A particle in a polyiamond of 16 triangles

·· ·· ·· ▲A ▼B ▲C
·· ·· ▲D ▼E ▲F ▼G
▼H ▲I ▼J ▲K ▼L ··
▲M ▼N ·· ▼O ▲P ··

These equilateral triangles of side 1 are joined along their common edges. Bound the lowest eigenvalue λ₁ of the continuum −∇² with hard walls. Then enclose the next levels.

Bounds are rounded outwards (lower ones down, upper ones up), and the tabulated levels μ are rounded down. Gaps and ratios come from the printed bounds.

The area is 4√3, so Faber–Krahn gives λ₁ ≥ 2.622. Along the three lattice directions, chord lengths ℓ are at most (4, 3, 3) in J; (3, 3, 3) in K; (4, 3, 2) in D and I. Each chord costs at least π²/ℓ², |∇ψ|² is 2/3 of the three squared derivatives' sum, and no triangle, listed or not, has a smaller Σ1/ℓ² than the first, so λ₁ ≥ (2π²/3)(1/16 + 1/9 + 1/9) ≥ 1.873.

Crouzeix–Raviart functions are linear on each triangle and match only at edge midpoints. Their lowest level μ obeys μu = 16u − 4s, where s sums u over the other edges of an edge's two triangles. By Collatz–Wielandt, the largest s/u for any positive u on the 17 inner edges bounds μ from below:

edge | u | s | s/u ≤
AB | 24 | 57 + 16 = 73 | 3.042
AE | 57 | 24 + 71 + 81 = 176 | 3.088
BC | 16 | 24 + 24 = 48 | 3.000
CG | 24 | 16 + 56 = 72 | 3.000
DE | 71 | 57 + 83 + 81 = 221 | 3.113
DJ | 83 | 71 + 88 + 99 = 258 | 3.109
EF | 81 | 57 + 71 + 56 + 68 = 252 | 3.112
FG | 56 | 24 + 81 + 68 = 173 | 3.090
FL | 68 | 81 + 56 + 74 = 211 | 3.103
HI | 44 | 88 + 48 = 136 | 3.091
IJ | 88 | 83 + 44 + 48 + 99 = 274 | 3.114
IN | 48 | 44 + 88 + 16 = 148 | 3.084
JK | 99 | 83 + 88 + 74 + 62 = 307 | 3.102
KL | 74 | 68 + 99 + 62 = 229 | 3.095
KO | 62 | 99 + 74 + 20 = 193 | 3.113
MN | 16 | 48 | 3.000
OP | 20 | 62 | 3.100

So μ ≥ 16 − 4×137/44 = 39/11, from IJ. Liu's bound 1/λ₁ ≤ 1/μ + (0.1893h)² allows for what such functions miss on triangles of side h. With h = 1 it gives λ₁ ≥ 3.145. From above, take a continuous piecewise linear ψ with these values on the lattice with h = 1/2, where dots lie on the wall:

                 ·   ·   ·
               ·   6   5   ·
             ·   9  11   6   ·
           ·  10  14   9   ·
 ·   ·   ·   8  13  10   ·
   ·   1   4   8   8   ·
     ·   1   ·   4   ·
   ·   0   ·   ·   1   ·
 ·   ·   ·       ·   ·   ·

With Σψ² = 1172 and Σψψ′ = 2602 over neighbouring pairs, λ₁ ≤ 32(3516 − 2602)/(3516 + 2602) ≤ 4.781. On finer meshes, the same two methods give:

h | edges | μ | lower | upper | gap/upper | time
1/2 | 82 | 4.114 | 3.967 | 4.772 | 17% | 10 ms
1/4 | 356 | 4.27047 | 4.230 | 4.478 | 5.5% | 20 ms
1/8 | 1480 | 4.322 | 4.311 | 4.392 | 1.8% | 40 ms
1/16 | 6032 | 4.340 | 4.337 | 4.365 | 0.64% | 0.4 s (also bounding λ₂ to λ₉)

The finest mesh also proves λ₂ ≥ ρ = 7.38. For a normalized trial state u of energy Λ < ρ and a field σ with div σ = −Λu, let η² = ∫|σ − ∇u|². Lehmann–Goerisch gives 1/λ₁ ≤ 1/Λ + ρη²/(Λ²(ρ − Λ)).

degree | triangles | η² | lower | upper Λ | gap/upper | time
2 | 64 | 0.0414 | 4.282 | 4.3826 | 2.3% | 10 ms
4 | 64 | 0.0092 | 4.334 | 4.357 | 0.53% | 20 ms
2 | 152, graded | 0.0089 | 4.337 | 4.3595 | 0.52% | 20 ms
4 | 240, graded | 4.7×10⁻⁵ | 4.35106 | 4.35118 | 0.0028% | 50 ms

With λ₆ ≥ 17.3 and five trial states of degree 4, the matrix form of the same bound gives:

level | Liu, h = 1/16 | lower | upper | upper over λ₁'s
2 | 7.387 | 7.43189 | 7.43247 | 1.71
3 | 11.09 | 11.1598 | 11.1609 | 2.57
4 | 13.31 | 13.3800 | 13.3810 | 3.08
5 | 14.99 | 15.0476 | 15.0484 | 3.46